Counting the bound states of the well e^(−r)/(r(1 + r))

In the continuum in three dimensions, H = −∇² + V(r) (ħ = 1, mass ½), with V(r) = −200e^(−r)/(r(1 + r)). For E = 0, −100 and −600, limit the number N(ℓ) of levels below E with angular momentum ℓ, and the total Σ(2ℓ + 1)N(ℓ).

Limits and their constants are rounded outwards to the digits shown (lower ones down, upper ones up), before being turned into whole counts. The tables' limits and the percentages come from the printed numbers.

In t = ln r, N(ℓ) counts the levels of −d²/dt² − q below −λ², where λ = ℓ + ½ and q = r²(E − V). At E = 0, q = 200r e^(−r)/(1 + r), which peaks at r ≈ 0.62. As q ≤ 41.18 ≤ 6.5², only ℓ ≤ 5 can count (Hardy). Each nodal interval needs its own share of ∫q₊^p dt, where q₊ = max(q, 0) (Bargmann for p = 1, otherwise Glaser–Martin–Grosse–Thirring):
∫q₊ dt ≈ 119.27, times 1/2, gives N ≤ 59.64/λ
∫q₊² dt ≈ 3359.4, times 3/16, gives N ≤ 629.9/λ³
∫q₊⁴ dt ≈ 3961600, times 945/8192, gives N ≤ 457000/λ⁷
∫√q₊ dt ≈ 27.992, times 2/π, gives N ≤ 17.83, as V is monotonic (Calogero–Cohn)
Solvable wells in t, with y ∝ r^b, give both limits. Morse's c + A(2y − y²) has ⌈(√A − √(λ² − c))/|b| − ½⌉ levels. Pöschl and Teller's c + Ay/(1 + y)² has ⌈(√(A + b²/4) − 2√(λ² − c))/b − ½⌉ levels. A negative count means none. Interval arithmetic proves:
(a) Aimed at ℓ = 4, y = (r/0.62)^(1/4) allows q ≥ −170.54 + 210(2y − y²), so N ≥ ⌈57.465 − 4√(λ² + 170.54)⌉.
(b) Aimed at ℓ = 0, y = (r/0.85)^(2/3) allows q ≥ −1.83 + 36(2y − y²), so N ≥ ⌈8.500 − 3√(λ² + 1.83)/2⌉.
(c) Aimed at ℓ = 4, y = (r/0.56)^(3/2) allows q ≤ 7.66 + 140y/(1 + y)², so N ≤ ⌈7.404 − 4√(λ² − 7.66)/3⌉ for λ² > 7.66.
(d) Aimed at ℓ = 0, y = (r/0.39)^(5/4) allows q ≤ 0.13 + 208y/(1 + y)², so N ≤ ⌈11.049 − 8√(λ² − 0.13)/5⌉.
The table has the three integral limits that depend on λ, which are to be rounded down, and the lettered ones, which are to be rounded up. Then come the range that all the limits prove, Calogero and Cohn's included, and the true N from a validated node count.
ℓ | p=1 | p=2 | p=4 | (a) | (b) | (c) | (d) | proved | N
0 | 119.3 | 5040 | 58500000 | 5.19 | 6.33 | none | 10.50 | 7–11 | 8
1 | 39.8 | 187 | 26800 | 4.88 | 5.47 | none | 8.72 | 6–9 | 7
2 | 23.9 | 40.4 | 749 | 4.28 | 4.23 | none | 7.10 | 5–8 | 6
3 | 17.1 | 14.7 | 71.1 | 3.38 | 2.87 | 4.55 | 5.48 | 4–5 | 4
4 | 13.3 | 6.92 | 12.3 | 2.21 | 1.45 | 2.68 | 3.88 | 3 | 3
5 | 10.9 | 3.79 | 3.01 | 0.78 | 0.004 | 1.07 | 2.27 | 1–2 | 1
The total, 125, is bracketed by 7 + 18 + 25 + 28 + 27 + 11 = 116 and 11 + 27 + 40 + 35 + 27 + 22 = 162. For ℓ ≤ 5, Bargmann alone allows 697, and all the integrals 338. Numerically, as λ rises from ½, N drops at λ ≈ 1.1916, 1.9448, 2.6741, 3.3847, 4.0800, 4.7624, 5.4337 and 6.0953. These have Σλ ≈ 29.5666 and Σλ³ ≈ 629.763, which are 50% and 99.98% of their Lieb–Thirring limits, 59.64 and 629.9.

At E = −100, q = 100r(2e^(−r)/(1 + r) − r), which peaks at r ≈ 0.29 and vanishes at 0.641. As q ≤ 25.24 ≤ 5.5², only ℓ ≤ 4 can count. The integrals are about 54.525, 931.12, 410670 and 16.731, so N ≤ 27.27/λ, 174.6/λ³, 47380/λ⁷ and 10.66.
(a) Aimed at ℓ = 0, y = r/0.29 allows q ≥ 25(2y − y²), so N ≥ ⌈4.500 − λ⌉.
(b) Aimed at ℓ = 0, y = (r/0.29)^(3/4) allows q ≤ 26(2y − y²), so N ≤ ⌈6.299 − 4λ/3⌉.
ℓ | p=1 | p=2 | p=4 | (a) | (b) | proved | N
0 | 54.6 | 1400 | 6070000 | 4.00 | 5.64 | 4–6 | 5
1 | 18.2 | 51.8 | 2780 | 3.00 | 4.30 | 3–5 | 4
2 | 10.91 | 11.2 | 77.7 | 2.00 | 2.97 | 2–3 | 3
3 | 7.80 | 4.08 | 7.37 | 1.00 | 1.64 | 1–2 | 2
4 | 6.06 | 1.92 | 1.27 | 0.00 | 0.30 | 0–1 | 1
The total, 55, is bracketed by 4 + 9 + 10 + 7 = 30 and 6 + 15 + 15 + 14 + 9 = 59.

At E = −600, q = 200r(e^(−r)/(1 + r) − 3r), which peaks at r ≈ 0.11 and vanishes at 0.219. As q ≤ 10.51 ≤ 3.5², only ℓ ≤ 2 can count. The integrals are about 21.310, 149.61, 11334 and 10.292, so N ≤ 10.66/λ, 28.06/λ³, 1308/λ⁷ and 6.56.
(a) Aimed at ℓ = 2, y = r/0.11 allows q ≥ −0.6 + 11(2y − y²), so N ≥ ⌈2.816 − √(λ² + 0.6)⌉.
(b) Aimed at ℓ = 0, y = r/0.099 allows q ≥ 9.9(2y − y²), so N ≥ ⌈2.646 − λ⌉.
(c) Aimed at ℓ = 2, y = r/0.12 allows q ≤ 2.2 + 8.6(2y − y²), so N ≤ ⌈2.433 − √(λ² − 2.2)⌉ for λ² > 2.2.
(d) Aimed at ℓ = 0, y = r/0.16 allows q ≤ 0.1 + 15(2y − y²), so N ≤ ⌈3.373 − √(λ² − 0.1)⌉.
ℓ | p=1 | p=2 | p=4 | (a) | (b) | (c) | (d) | proved | N
0 | 21.4 | 225 | 168000 | 1.89 | 2.14 | none | 2.99 | 3 | 3
1 | 7.11 | 8.32 | 76.6 | 1.12 | 1.14 | 2.21 | 1.91 | 2 | 2
2 | 4.27 | 1.80 | 2.15 | 0.19 | 0.14 | 0.43 | 0.90 | 1 | 1
The total is exactly 3 + 6 + 5 = 14.